Barta's bound for the Heisenberg model on a 20-site fragment of the honeycomb lattice

For 20 spins 1/2, H = Σ Sᵢ·Sⱼ over 21 bonds: 1–2, 1–3, 3–4, 4–5, 4–7, 5–8, 6–7, 6–11, 7–12, 8–9, 8–13, 9–14, 10–15, 12–13, 13–16, 14–15, 14–17, 16–17, 17–18, 18–20, 19–20. Bound the lowest energy E with total Sᶻ = 0, and the step from E to the lowest energy with Sᶻ = 1.

Bounds are rounded outwards (lower ones down, upper ones up) unless marked “about”. Errors and the step's range come from the printed bounds.

Rotating the sublattice {1,4,6,8,10,12,14,16,18,19} by π about z (Marshall) makes every exchange element −1/2, so E ≥ min Hψ/ψ for any ψ > 0 on the 184,756 configurations with 10 spins down. By Lieb–Mattis the ground state has spin (10 − 10)/2 = 0, so E is its energy. If a counts antiparallel bonds, ψ = 1 has Hψ/ψ = 5.25 − a. As a is at most 21 and averages 21×2×10×10/(20×19) = 210/19, −15.75 ≤ E ≤ −5.802.

Take ψ = tᵃ with t = 1.37. Exchanging an antiparallel bond's spins adds −½t^(the change in a) to the diagonal energy. The worst configuration at each a:
a | configurations | down spins of the worst | Hψ/ψ
21 | 2 | {1,4,6,8,10,12,14,16,18,19} | −5.25 − ½(4t⁻¹ + 2t⁻² + 12t⁻³ + 3t⁻⁴) ≥ −10.002
20 | 8 | {1,4,8,10,11,12,14,16,18,19} | −4.75 − ½(t + 4t⁻¹ + 3t⁻² + 10t⁻³ + 2t⁻⁴) ≥ −9.923
19 | 46 | {1,4,7,8,10,11,14,16,18,19} | −4.25 − ½(t + 8t⁻¹ + 3t⁻² + 6t⁻³ + t⁻⁴) ≥ −9.963
18 | 258 | {2,3,5,6,9,12,15,16,18,19} | −3.75 − ½(16t⁻¹ + 2t⁻²) ≥ −10.123
17 | 976 | {1,4,7,8,11,13,14,15,18,19} | −3.25 − ½(2t + 1 + 12t⁻¹ + 2t⁻²) ≥ −10.033
16 | 2880 | {1,4,7…11,16,18,19} | −2.75 − ½(t³ + 2t + 1 + 10t⁻¹ + 2t⁻²) ≥ −10.089
15 | 7152 | {1,4,6…10,16,18,19} | −2.25 − ½(2t³ + 2t + 1 + 8t⁻¹ + 2t⁻²) ≥ −10.144
14 | 14,302 | {1,4,5,6,12,14,15,16,17,19} | −1.75 − ½(3t³ + 3t + 4t⁻¹ + 2t⁻² + 2t⁻³) ≥ −10.044
13 | 22,724 | {1,4,5,11,12,14,15,16,17,19} | −1.25 − ½(3t³ + 4t + 1 + 4t⁻¹ + t⁻²) ≥ −10.074
12 | 29,488 | {2,4,5,7,10,11,14,16,17,19} | −0.75 − ½(4t³ + 4t + 4t⁻¹) ≥ −10.093
11 | 32,044 | {2,4,5,6,7,10,14,16,17,19} | −0.25 − ½(5t³ + 4t + 2t⁻¹) ≥ −10.149
10 | 29,134 | {2,4,5,6,7,14,15,16,17,19} | 0.25 − ½(6t³ + 4t) ≥ −10.205
9 | 21,944 | {1,3,6,8,9,10,11,13,16,19} | 0.75 − ½(6t³ + 3t) ≥ −9.020
8 | 13,584 | {3,4,5,8,10,11,13,16,17,18} | 1.25 − ½(2t⁴ + 2t³ + 2t² + 2t) ≥ −8.092
7 | 6768 | {1,2,5,6,8,9,11,14,17,18} | 1.75 − ½(t⁴ + 4t³ + 2t²) ≥ −7.031
6 | 2474 | {3,4,7,10,12…17} | 2.25 − ½(t⁴ + 4t³ + t²) ≥ −5.593
5 | 810 | {1,2,6,7,11,12,13,16,17,18} | 2.75 − ½(3t⁴ + 2t²) ≥ −4.412
4 | 124 | {4…11,14,15} | 3.25 − ½(2t⁴ + 2t³) ≥ −2.845
3 | 38 | {1…5,8,9,10,14,15} | 3.75 − ½(3t⁴) ≥ −1.535
So E ≥ −10.205. Raising t worsens the row a = 10, and lowering it a = 18. Numerically, those values of a hold 0.16% and 14% of the true state's weight.

For comparison, H is the sum of the stars of 1, 2 and 3 bonds around {1,4,6,8,10,12,14,16,18,19}, with the minima −(1 + 2)/4, −(2 + 2)/4 and −(3 + 2)/4, so E ≥ −2×0.75 − 5×1 − 3×1.25 = −10.25.

The eigenvector certifies −8.97037 ≤ E ≤ −8.97036. Barta's and Rayleigh's bounds, each optimized, with parameters counted after symmetry and errors relative to that upper end:
  tᵃ (1 parameter, 0.2 s): −10.140 (13%) and −8.355 (6.9%)
  a factor per bond (11 parameters, 0.5 s): −9.795 (9.2%) and −8.697 (3.0%)
  + pairs at distance 2 (25 parameters, 0.9 s): −9.651 (7.6%) and −8.811 (1.8%)
  + all pairs (90 parameters, 23 s): −9.255 (3.2%) and −8.928 (0.47%)
Rayleigh's best t is about 1.644, and at its unrounded value Barta's bound is about −16.4.

With 9 spins down, such functions give [−9.13, −8.799]. So by them alone the singlet–triplet gap lies between −9.13 + 8.928 = −0.202 and −8.799 + 9.255 = 0.456, which doesn't even show its sign. That sector's eigenvector certifies [−8.82173, −8.82172], and the two eigenvectors narrow the difference to [0.14863, 0.14865].